Two-dimensional He with a screening length of 1: a lower bound from the local energy, built term by term

Electrons 1 and 2 move in the xy plane around a fixed nucleus of charge 2. Their distances from it are a and b, and from each other u, and ∇ acts on the coordinates of both. A plasma screens each interaction over a length of 1. E is the ground-state energy. In atomic units
  H = −∇²/2 + V, with V = −2 exp(−a)/a − 2 exp(−b)/b + exp(−u)/u.
A large variational calculation gives E ≈ −9.2407 (computed). The task is to prove a lower bound without a basis set.

For x ≥ 0, 1 − 2x/(2 + x) ≤ exp(−x) ≤ 1 − 12x/(12 + 6x + x²). So for lower bounds V may be replaced by the smaller, rational
  V = −2/a − 2/b + 1/u + 24/(12 + 6a + a²) + 24/(12 + 6b + b²) − 2/(2 + u).
The configurations are |a − b| ≤ u ≤ a + b. The cosines of the triangle's angles at 1, 2 and the nucleus are c₁ = (a² + u² − b²)/(2au), c₂ = (b² + u² − a²)/(2bu) and c = (a² + b² − u²)/(2ab). The lowest state is unique and has no nodes, so it is a function of a, b and u that is symmetric in a and b. With Δ = ∇²,
  |∇a|² = 1, |∇b|² = 1, |∇u|² = 2, ∇a·∇b = 0, ∇a·∇u = c₁, ∇b·∇u = c₂, Δa = 1/a, Δb = 1/b, Δu = 2/u.

The local energy of φ = exp(−S) is
  W = Hφ/φ = V + ΔS/2 − |∇S|²/2.
For any state ψ of this form, integration by parts gives ⟨ψ|H − W|ψ⟩ = ∫|∇ψ − ψ∇φ/φ|²/2 ≥ 0, so E ≥ inf W (Barta's inequality). Here S must be finite inside the region. It may have cusps, but no kink across a surface, which would add a delta function to W. W is concave in the coefficients of S, so optimizing them is a convex problem with one constraint for each configuration, and only a few constraints are active. Adding a multiple of f to S changes W at the rate Δf/2 − ∇S·∇f. It can raise the best bound by at most its coefficient times the sum of these rates, weighted by the active constraints' Lagrange multipliers. Limits are for ε → 0⁺. Where W diverges, the constraint is that its leading coefficient is not negative, and the rates are those of that coefficient. The rates use the printed coefficients. Multipliers and optimized values are only computed. The multipliers add up to 1, apart from those where W diverges, and negligible ones are left out. “Proved” means that W ≥ the bound, with its denominators cleared, was verified rigorously for all configurations by Bernstein subdivision. Proved bounds are rounded down, and the gaps and their percentages come from the bounds and E as printed.

Start with S = α(a + b) + βu, for which
  W = (α − 4)/(2a) + (α − 4)/(2b) + (β + 1)/u − α² − β² − αβc₁ − αβc₂ + 24/(12 + 6a + a²) + 24/(12 + 6b + b²) − 2/(2 + u).
With β = 0.01 and α = 4, E ≥ −16.1 is proved, which leaves a gap of 6.9 to the computed E.
At the optimum, the active constraints are:
  (1) a = 502, b = 502, u = 4 (0° apart as seen from the nucleus): multiplier 0.98
  (2) a = 150, b = 150, u = 300 (in line on opposite sides of the nucleus): multiplier 0.02
  (3) a = 1/ε + ε, b = ε, u = 1/ε (electron 2 at the nucleus, electron 1 far away, in line on the same side of the nucleus): εW → α/2 − 2, multiplier 16
Constraint (1) lies on a = b, where
  W = −β²(4b² − u²)/(4b²) + (α − 4)/b + (β + 1)/u + 48/(12 + 6b + b²) − 2/(2 + u) − (α + 0.5βu/b)².

Each new term comes from a scan of simple ones, with constants sized from the variational wave function. Every candidate in turn is added, with all the coefficients roughly optimized, and one is picked by how much of the gap it closes, with a penalty for a long Δf. The other candidates shown are sampled afterwards, favouring those that gain, but leaving out any that beat it or nearly tie. Pairs of the candidates shown are tried too, though some may be skipped. A pair is kept only if it looks clearly better than those tried that include the term picked and have no tiny coefficient. The search also tries dropping a term that it added earlier, or changing any constant in it. These tries are reported only when they are adopted.

Round 1. About 130 candidates are tried for a term γf, including these:
  f = au/(a + b + u) + bu/(a + b + u), Δf = (2a³b − 2a³u + 4a²b² − 2a²bu + 2a²u² + 2ab³ − 2ab²u + au³ − 2b³u + 2b²u² + bu³)/(abu(a + b + u)²).
  f = ln(1 + a) + ln(1 + b), Δf = 1/(a(1 + a)) − 1/(1 + a)² + 1/(b(1 + b)) − 1/(1 + b)².
  f = a²/(1 + a) + b²/(1 + b), Δf = 4/(1 + a) − 5a/(1 + a)² + 2a²/(1 + a)³ + 4/(1 + b) − 5b/(1 + b)² + 2b²/(1 + b)³.
  f = ln(2 + a + u) + ln(2 + b + u), Δf = 1/(a(2 + a + u)) + 2/(u(2 + a + u)) − (3 + 2c₁)/(2 + a + u)² + 1/(b(2 + b + u)) + 2/(u(2 + b + u)) − (3 + 2c₂)/(2 + b + u)².
  f = ln(2 + a² + b² + u²), Δf = 4(8 + 3a² + 3b²)/(2 + a² + b² + u²)².
With all the coefficients optimized again:
  f | rates at (1), (2), (3) | weighted sum | best γ | bound
  au/(a + b + u) + bu/(a + b + u) | 0.19, −4.0, 0.13 | 2.2 | 1.3 | −16.0
  ln(1 + a) + ln(1 + b) | −0.016, −0.053, 0.5 | 8.0 | 2.1 | −11.2
  a²/(1 + a) + b²/(1 + b) | −8.0, −8.0, 0 | −8 | −1.4 | −11.3
  ln(2 + a + u) + ln(2 + b + u) | −0.015, −0.053, 0 | −0.016 | no gain (meaning under about 1% of what is left to gain)
  ln(2 + a² + b² + u²) | −0.016, −0.053, 0 | −0.017 | no gain
Keep ln(1 + a) + ln(1 + b), so that S = α(a + b) + βu + γ(ln(1 + a) + ln(1 + b)).
With γ = 2, β = −0.06 and α = 2.1, E ≥ −11.18 is proved, which leaves a gap of 1.9.
At the optimum, the active constraints are:
  (1) a = 0.639, b = 0.067, u = 0.572 (in line on the same side of the nucleus): multiplier 0.66
  (2) a = 0.31, b = 0.13, u = 0.44 (in line on opposite sides of the nucleus): multiplier 0.34
Constraint (1) lies on a = b + ℓ, u = ℓ for some ℓ, where
  W = (α − 4)/(2b) + (β + 1)/ℓ + γ/(2b(1 + b)) − γ/(2(1 + b)²) + γ/(2(1 + b + ℓ)(b + ℓ)) − γ/(2(1 + b + ℓ)²) + 24/(12 + 6b + 6ℓ + b² + 2bℓ + ℓ²) + 24/(12 + 6b + b²) − 2/(2 + ℓ) + (α − 4)/(2(b + ℓ)) − (α + β + γ/(1 + b + ℓ))²/2 − (α − β + γ/(1 + b))²/2.

Round 2. About 130 candidates are tried for a term δf, including these:
  f = b/(2 + a + u) + a/(2 + b + u), Δf = 1/(b(2 + a + u)) − b/(a(2 + a + u)²) − 2b/(u(2 + a + u)²) − 2c₂/(2 + a + u)² + 2b(3 + 2c₁)/(2 + a + u)³ + 1/(a(2 + b + u)) − a/(b(2 + b + u)²) − 2a/(u(2 + b + u)²) − 2c₁/(2 + b + u)² + 2a(3 + 2c₂)/(2 + b + u)³.
  f = b²/(1 + a + u)² + a²/(1 + b + u)².
  f = b(a − u)/(1 + a + u) + a(b − u)/(1 + b + u).
  f = b(a − u)/(0.3 + a + u) + a(b − u)/(0.3 + b + u).
  f = u²/(0.5 + u), Δf = 8/(0.5 + u) − 10u/(0.5 + u)² + 4u²/(0.5 + u)³.
  f = b²/(0.3 + a + u) + a²/(0.3 + b + u).
With all the coefficients optimized again:
  f | rates at (1), (2) | weighted sum | best δ | bound
  b/(2 + a + u) + a/(2 + b + u) | −0.42, −0.55 | −0.46 | −0.91 | −10.90
  b²/(1 + a + u)² + a²/(1 + b + u)² | −2.0, 0.39 | −1.2 | −0.93 | −10.55
  b(a − u)/(1 + a + u) + a(b − u)/(1 + b + u) | 2.0, 0.38 | 1.4 | 0.24 | −10.87
  b(a − u)/(0.3 + a + u) + a(b − u)/(0.3 + b + u) | 4.6, 0.31 | 3.1 | 0.19 | −10.79
  u²/(0.5 + u) | 2.4, −3.1 | 0.53 | 1.2 | −10.75
  b²/(0.3 + a + u) + a²/(0.3 + b + u) | −5.0, 1.2 | −2.9 | −0.43 | −10.46
Keep b²/(0.3 + a + u) + a²/(0.3 + b + u), so that S = α(a + b) + βu + γ(ln(1 + a) + ln(1 + b)) + δ(b²/(0.3 + a + u) + a²/(0.3 + b + u)).
With δ = −0.4, γ = 0.9, β = −0.3 and α = 3.1, E ≥ −10.48 is proved, which leaves a gap of 1.2.
At the optimum, the active constraints are:
  (1) a = 0.413, b = 0.098, u = 0.384 (66° apart as seen from the nucleus): multiplier 0.93
  (2) a = 1/ε + 0.35, b = 0.35, u = 1/ε + 0.7 (electron 1 far away, in line on opposite sides of the nucleus): multiplier 0.07
  (3) a = ε + ε², b = ε², u = ε (both at the nucleus, in line on the same side of the nucleus): ε²W → α/2 + γ/2 − 2, multiplier 2.2
Constraint (2) lies on a = 1/ε + 0.5ℓ, b = 0.5ℓ, u = 1/ε + ℓ for some ℓ, where
  W → (α − δ − 4)/ℓ − (α + β + δ)²/2 + γ/(ℓ(1 + 0.5ℓ)) − γ/(2(1 + 0.5ℓ)²) + 24/(12 + 3ℓ + 0.25ℓ²) − (α + β − 2δ + γ/(1 + 0.5ℓ))²/2.

Round 3. About 130 candidates are tried for a term ηf, including these:
  f = (a − u)²/(0.3 + a + u) + (b − u)²/(0.3 + b + u).
  f = 1/(0.2 + a + b), Δf = −1/(a(0.2 + a + b)²) − 1/(b(0.2 + a + b)²) + 4/(0.2 + a + b)³.
  f = (a − u)²/(2 + a + u) + (b − u)²/(2 + b + u).
  f = (b − u)²/(1 + a)² + (a − u)²/(1 + b)².
  f = 1/(0.3 + a + b + u), Δf = −1/(a(0.3 + a + b + u)²) − 1/(b(0.3 + a + b + u)²) − 2/(u(0.3 + a + b + u)²) + 4(2 + c₁ + c₂)/(0.3 + a + b + u)³.
With all the coefficients optimized again:
  f | rates at (1), (2), (3) | weighted sum | best η | bound
  (a − u)²/(0.3 + a + u) + (b − u)²/(0.3 + b + u) | 4.0, 1.8, 0 | 3.8 | 0.22 | −9.85
  1/(0.2 + a + b) | 7.2, 0, −13 | −22 | −0.0017 | −10.44
  (a − u)²/(2 + a + u) + (b − u)²/(2 + b + u) | 1.4, 1.8, 0 | 1.4 | 0.14 | −10.33
  (b − u)²/(1 + a)² + (a − u)²/(1 + b)² | 2.0, −1.3, 0 | 1.8 | 0.33 | −10.09
  1/(0.3 + a + b + u) | 3.5, 0, −5.6 | −9.1 | −0.0035 | −10.44
Keep (a − u)²/(0.3 + a + u) + (b − u)²/(0.3 + b + u), so that S = α(a + b) + βu + γ(ln(1 + a) + ln(1 + b)) + δ(b²/(0.3 + a + u) + a²/(0.3 + b + u)) + η((a − u)²/(0.3 + a + u) + (b − u)²/(0.3 + b + u)).
With η = 0.22, δ = −0.6, γ = 0.9, β = −0.64 and α = 3.26, E ≥ −9.87 is proved, which leaves a gap of 0.63.
At the optimum, the active constraints are:
  (1) a = 0.334, b = 0.13, u = 0.262 (46° apart as seen from the nucleus): multiplier 0.65
  (2) a = 0.625, b = 0.041, u = 0.666 (in line on opposite sides of the nucleus): multiplier 0.21
  (3) a = 8.805, b = 0.105, u = 8.91 (in line on opposite sides of the nucleus): multiplier 0.14

Round 4. About 130 candidates are tried for a term ζf, including these:
  f = ln(0.3 + u²), Δf = 8/(0.3 + u²) − 8u²/(0.3 + u²)².
  f = ln(0.05 + a + b − u), Δf = 1/(a(0.05 + a + b − u)) + 1/(b(0.05 + a + b − u)) − 2/(u(0.05 + a + b − u)) − 2(2 − c₁ − c₂)/(0.05 + a + b − u)².
  f = ln(2 + a + u) + ln(2 + b + u).
  f = ln(0.5 + a²) + ln(0.5 + b²), Δf = 4/(0.5 + a²) − 4a²/(0.5 + a²)² + 4/(0.5 + b²) − 4b²/(0.5 + b²)².
  f = ln(0.2 + a − b + u) + ln(0.2 − a + b + u).
  f = (b − u)²/(0.3 + a)² + (a − u)²/(0.3 + b)².
  f = a²/(0.3 + a + b + u) + b²/(0.3 + a + b + u).
With all the coefficients optimized again:
  f | rates at (1), (2), (3) | weighted sum | best ζ | bound
  ln(0.3 + u²) | 7.7, −9.7, −1.4 | 2.8 | 0.060 | −9.75
  ln(0.05 + a + b − u) | −42, 230, 94 | 34 | 0.00063 | −9.84
  ln(2 + a + u) + ln(2 + b + u) | 1.2, −1.5, −0.98 | 0.33 | 0.045 | −9.84
  ln(0.5 + a²) + ln(0.5 + b²) | 1.1, 0.62, 1.6 | 1.1 | 0.13 | −9.79
  ln(0.2 + a − b + u) + ln(0.2 − a + b + u) | 1.5, −18, −21 | −5.7 | −0.0093 | −9.81
  (b − u)²/(0.3 + a)² + (a − u)²/(0.3 + b)² | 12, −16, −5.4 | 3.7 | 0.0071 | −9.84
  a²/(0.3 + a + b + u) + b²/(0.3 + a + b + u) | −0.014, −0.39, −0.22 | −0.12 | −0.25 | −9.83
Keep ln(0.3 + u²), so that S = α(a + b) + βu + γ(ln(1 + a) + ln(1 + b)) + δ(b²/(0.3 + a + u) + a²/(0.3 + b + u)) + η((a − u)²/(0.3 + a + u) + (b − u)²/(0.3 + b + u)) + ζ ln(0.3 + u²).
With ζ = 0.06, η = 0.2, δ = −0.7, γ = 0.7, β = −0.74 and α = 3.42, E ≥ −9.77 is proved, which leaves a gap of 0.53.
At the optimum, the active constraints are:
  (1) a = 0.485, b = 0.096, u = 0.495 (90° apart as seen from the nucleus): multiplier 0.4
  (2) a = 0.247, b = 0.109, u = 0.169 (35° apart as seen from the nucleus): multiplier 0.29
  (3) a = 0.61, b = 0.06, u = 0.67 (in line on opposite sides of the nucleus): multiplier 0.26
  (4) a = 10, b = 7, u = 3 (in line on the same side of the nucleus): multiplier 0.05

Round 5. About 130 candidates are tried for a term κf, including these:
  f = ln(0.2 + a − b + u) + ln(0.2 − a + b + u).
  f = ln(0.3 + (a − b)²), Δf = 2(a − b)/(a(0.3 + (a − b)²)) − 2(a − b)/(b(0.3 + (a − b)²)) + 4/(0.3 + (a − b)²) − 8(a − b)²/(0.3 + (a − b)²)².
  f = b(a − u)/(0.3 + a + u) + a(b − u)/(0.3 + b + u).
  f = u²/(a + b), Δf = 8/(a + b) − u²/(a(a + b)²) − u²/(b(a + b)²) − 4u(c₁ + c₂)/(a + b)² + 4u²/(a + b)³.
  f = au/(3 + a + b + u) + bu/(3 + a + b + u).
  f = u²/(0.5 + a + b), Δf = 8/(0.5 + a + b) − u²/(a(0.5 + a + b)²) − u²/(b(0.5 + a + b)²) − 4u(c₁ + c₂)/(0.5 + a + b)² + 4u²/(0.5 + a + b)³.
  f = b²/(1 + a + u) + a²/(1 + b + u).
With all the coefficients optimized again:
  f | rates at (1), (2), (3), (4) | weighted sum | best κ | bound
  ln(0.2 + a − b + u) + ln(0.2 − a + b + u) | −13, 18, −24, 2.3 | −6.1 | −0.0042 | −9.74
  ln(0.3 + (a − b)²) | −4.0, 4.4, −12, 0.87 | −3.4 | −0.060 | −9.59
  b(a − u)/(0.3 + a + u) + a(b − u)/(0.3 + b + u) | 1.2, −2.8, 4.5, −9.7 | 0.35 | 0.031 | −9.75
  u²/(a + b) | 0.66, 12, −13, 1.0 | 0.41 | no gain
  au/(3 + a + b + u) + bu/(3 + a + b + u) | −0.10, 0.56, −0.10, 1.0 | 0.15 | 0.11 | −9.74
  u²/(0.5 + a + b) | 0.17, 4.6, −6.3, 0.98 | −0.19 | no gain
  b²/(1 + a + u) + a²/(1 + b + u) | −0.030, 0.78, −0.15, −5.9 | −0.12 | −0.057 | −9.74
Keep ln(0.3 + (a − b)²), so that S = α(a + b) + βu + γ(ln(1 + a) + ln(1 + b)) + δ(b²/(0.3 + a + u) + a²/(0.3 + b + u)) + η((a − u)²/(0.3 + a + u) + (b − u)²/(0.3 + b + u)) + ζ ln(0.3 + u²) + κ ln(0.3 + (a − b)²).
With κ = −0.06, ζ = 0.1, η = 0.2, δ = −0.54, γ = 0.88, β = −0.744 and α = 3.18, E ≥ −9.6 is proved, which leaves a gap of 0.36.
At the optimum, the active constraints are:
  (1) a = 0.395, b = 0.095, u = 0.435 (109° apart as seen from the nucleus): multiplier 0.65
  (2) a = 0.197, b = 0.067, u = 0.13 (in line on the same side of the nucleus): multiplier 0.17
  (3) a = 0.2, b = 0.2, u = 0.4 (in line on opposite sides of the nucleus): multiplier 0.1
  (4) a = 12, b = 10, u = 2 (in line on the same side of the nucleus): multiplier 0.08
  (5) a = 1/ε + ε, b = ε, u = 1/ε (electron 2 at the nucleus, electron 1 far away, in line on the same side of the nucleus): εW → α/2 + γ/2 − δ/2 − 3η/2 − 2, multiplier 0.59

Round 6. About 120 candidates are tried for a term νf, including these:
  f = ab/(0.5 + a + b)², Δf = a/(b(0.5 + a + b)²) + b/(a(0.5 + a + b)²) − 6a/(0.5 + a + b)³ − 6b/(0.5 + a + b)³ + 12ab/(0.5 + a + b)⁴.
  f = ln(0.05 + a²) + ln(0.05 + b²), Δf = 4/(0.05 + a²) − 4a²/(0.05 + a²)² + 4/(0.05 + b²) − 4b²/(0.05 + b²)².
  f = ln(0.5 + a²) + ln(0.5 + b²).
  f = (a − u)²/(2 + a + u) + (b − u)²/(2 + b + u).
  f = ab/(1 + a + b + u), Δf = a/(b(1 + a + b + u)) + b/(a(1 + a + b + u)) − a(3 + 2c₂)/(1 + a + b + u)² − 2ab/(u(1 + a + b + u)²) − b(3 + 2c₁)/(1 + a + b + u)² + 4ab(2 + c₁ + c₂)/(1 + a + b + u)³.
With all the coefficients optimized again:
  f | rates at (1), (2), (3), (4), (5) | weighted sum | best ν | bound
  ab/(0.5 + a + b)² | −0.32, −0.16, −0.94, −0.0085, 0 | −0.33 | −0.28 | −9.55
  ln(0.05 + a²) + ln(0.05 + b²) | 7.8, 22, −4.1, −1.1, 0 | 8.3 | 0.0053 | −9.56
  ln(0.5 + a²) + ln(0.5 + b²) | 1.3, 4.0, 2.1, −1.1, 0 | 1.6 | 0.052 | −9.52
  (a − u)²/(2 + a + u) + (b − u)²/(2 + b + u) | 0.056, 2.5, −0.27, −11, −1.5 | −1.3 | −0.074 | −9.56
  ab/(1 + a + b + u) | 0.077, 0.27, −0.29, −2.0, 0.25 | 0.054 | no gain
Keep ln(0.5 + a²) + ln(0.5 + b²), so that S = α(a + b) + βu + γ(ln(1 + a) + ln(1 + b)) + δ(b²/(0.3 + a + u) + a²/(0.3 + b + u)) + η((a − u)²/(0.3 + a + u) + (b − u)²/(0.3 + b + u)) + ζ ln(0.3 + u²) + κ ln(0.3 + (a − b)²) + ν(ln(0.5 + a²) + ln(0.5 + b²)).
With ν = 0.05, κ = −0.066, ζ = 0.1, η = 0.203, δ = −0.57, γ = 0.85, β = −0.747 and α = 3.19, E ≥ −9.54 is proved, which leaves a gap of 0.30.

In all, S = 3.19(a + b) − 0.747u + 0.85(ln(1 + a) + ln(1 + b)) − 0.57(b²/(0.3 + a + u) + a²/(0.3 + b + u)) + 0.203((a − u)²/(0.3 + a + u) + (b − u)²/(0.3 + b + u)) + 0.1 ln(0.3 + u²) − 0.066 ln(0.3 + (a − b)²) + 0.05(ln(0.5 + a²) + ln(0.5 + b²))
gives E ≥ −9.54. The gap is 4.4% of the first one. Optimized, all the terms give −9.52, and leaving out one that was added earlier would give:
  without ln(1 + a) + ln(1 + b): −12.6
  without b²/(0.3 + a + u) + a²/(0.3 + b + u): −10.71
  without (a − u)²/(0.3 + a + u) + (b − u)²/(0.3 + b + u): −10.23
  without ln(0.3 + u²): −9.73
  without ln(0.3 + (a − b)²): −9.71